Bounds on the magnetization of the Hubbard model of poly(vinylene sulfide)

An infinite chain of C2H2S units is modelled by one π orbital on each of the sites A, B (carbon); C (sulfur). Each cell's bonds, with the far end's cell offset in brackets, are of two types:
  α: A–B, with t = 2.6
  β: B–C, C–A(1), with t = 1.7
Each site has two bonds.

  H = −Σ_bonds t T_ij + Σ_sites (U/2) q_i²,

with T_ij = Σ_σ (c†_iσ c_jσ + h.c.) and q_i = n_i − Z_i. Here U = 8; Z = 1 on A and B; Z = 2 on C. Energies are in eV. There are n = 4/3 electrons per site, or 4 per cell. Let m be twice the total Sᶻ per site, and e(m) the lowest energy per site at that m. How large can m be in a ground state, with and without a field term −b m?

Bounds are rounded outwards (lower ones down, upper ones up), and the lines' intercepts down. Percentages come from the printed numbers, and the percentage of saturation is rounded up.

Lower bounds come from Anderson's argument. In a symmetry-averaged state equivalent terms have equal means, so one cell of H − μ Σ q_i − 2bSᶻ has the same mean as any cluster operator h with the same total coefficient for each type of term. That mean is at least the lowest level of h over all particle numbers. The equivalent sites are A ~ B. The coefficients are optimized on the sites C0 A1 B1 C1, and then on C0 A1 B1 C1 A2 B2 C2, there with T_ij and S_i·S_j allowed on further pairs (S_i the spin at i), in 3 s a point. Sites are named by position, so B1 is site B of cell 1. Upper bounds are from matrix-product states of bond dimension up to 56. The gap between the two is given relative to the energy 1.0744 that the lowest trial state gains over uncorrelated sites, filled at random so as to minimize just the on-site terms. These have energy 0.

At m = 1/6, with sites numbered from 1 as listed, the coefficients on four sites, at μ = 0.071 and b = 1.247, round to
  h = −2.6 T_23 − 3.4(T_12 + T_34)/2 + 8(q_2² + q_3²)/2 + 4(q_1² + q_4²)/2 − 0.142(q_2 + q_3)/2 − 0.071(q_1 + q_4)/2 − 4.988(Sᶻ_2 + Sᶻ_3)/2 − 2.494(Sᶻ_1 + Sᶻ_4)/2.
With 0, 1, 2, … electrons the lowest levels are about 24.28, 15.18, 7.89, 2.42, −1.41, −3.425, −3.425, −0.22, 7.86. The proved minimum gives e ≥ [−3.4253 + 1.247 × 0.5]/3 ≥ −0.9340.

At m = 1/2, the coefficients on four sites, at μ = 0.07 and b = 1.25, round to
  h = −2.6 T_23 − 3.4(T_12 + T_34)/2 + 8(q_2² + q_3²)/2 + 4(q_1² + q_4²)/2 − 0.14(q_2 + q_3)/2 − 0.07(q_1 + q_4)/2 − 5(Sᶻ_2 + Sᶻ_3)/2 − 2.5(Sᶻ_1 + Sᶻ_4)/2.
The levels are about 24.28, 15.18, 7.88, 2.41, −1.41, −3.428, −3.430, −0.22, 7.86. The proved minimum gives e ≥ [−3.4305 + 1.25 × 1.5]/3 = −0.5185. A separate certificate, not shown, has less rounded coefficients, and its own minimum over all particle numbers gives −0.5183.

The table's other lower bounds, including all those on 7 sites, come from separate certificates that are not shown. Unless stated otherwise, what follows uses the better lower bound in each row. Full polarization is m = 2/3. Each certificate holds at every m, as a line of slope b below e(m).
m | lower bound, 4 sites | lower bound, 7 sites | upper bound | gap | the better bound's line
0 | −1.1139 | −1.0763 | −1.0744 | 0.18% | −1.0763
1/6 | −0.9340 | −0.8816 | −0.8728 | 0.82% | −1.0848 + 1.219m
2/9 | −0.8647 | −0.8138 | −0.8050 | 0.82% | −1.0854 + 1.222m
1/3 | −0.7261 | −0.6772 | −0.6674 | 0.91% | −1.0992 + 1.266m
4/9 | −0.5876 | −0.5323 | −0.5269 | 0.50% | −1.1137 + 1.308m
1/2 | −0.5183 | −0.4596 | −0.4558 | 0.35% | −1.1146 + 1.31m
2/3 | −0.2438 | −0.2409 | −0.2407 | 0.019% | –
At full polarization any large enough b will do, so no line is listed.

Without a field, no line may lie above a trial energy at the ground state's m. Here the state with m = 0 reaches −1.0744, so m ≤ (−1.0744 + 1.0848)/1.219 ≤ 0.01. That is 2% of saturation at most. By convexity and spin reversal e(0) is the minimum, so full polarization costs at least −0.2409 + 1.0744 = 0.8335 and at most −0.2407 + 1.0763 = 0.8356 eV per site. To beat the state with m = 1/2, saturation needs b ≥ (−0.2409 + 0.4558)/(1/6) ≥ 1.289.

In a field, m minimizes e − bm. A line a + sm and a trial value Φ of e − bm then require a + (s − b)m ≤ Φ.
  At b = 0.3 the state with m = 0 reaches −1.0744, so m ≤ (−1.0744 + 1.0848)/(1.219 − 0.3) ≤ 0.02.
  At b = 0.5 the state with m = 0 reaches −1.0744, so m ≤ (−1.0744 + 1.0848)/(1.219 − 0.5) ≤ 0.02.
  At b = 0.8 the state with m = 0 reaches −1.0744, so m ≤ (−1.0744 + 1.0848)/(1.219 − 0.8) ≤ 0.03.
  At b = 1 the state with m = 0 reaches −1.0744, so m ≤ (−1.0744 + 1.0848)/(1.219 − 1) ≤ 0.05.

Convexity also brackets the field that holds a given m between chords:
  m = 1/6: b ≥ (−0.8816 + 1.0744)/(1/6) ≥ 1.15 and b ≤ (−0.5269 + 0.8816)/(5/18) ≤ 1.28
  m = 2/9: b ≥ (−0.8138 + 1.0744)/(2/9) ≥ 1.17 and b ≤ (−0.4558 + 0.8138)/(5/18) ≤ 1.29
  m = 1/3: b ≥ (−0.6772 + 1.0744)/(1/3) ≥ 1.19 and b ≤ (−0.2407 + 0.6772)/(1/3) ≤ 1.31
  m = 4/9: b ≥ (−0.5323 + 0.8050)/(2/9) ≥ 1.22 and b ≤ (−0.2407 + 0.5323)/(2/9) ≤ 1.32
  m = 1/2: b ≥ (−0.4596 + 0.6674)/(1/6) ≥ 1.24 and b ≤ (−0.2407 + 0.4596)/(1/6) ≤ 1.32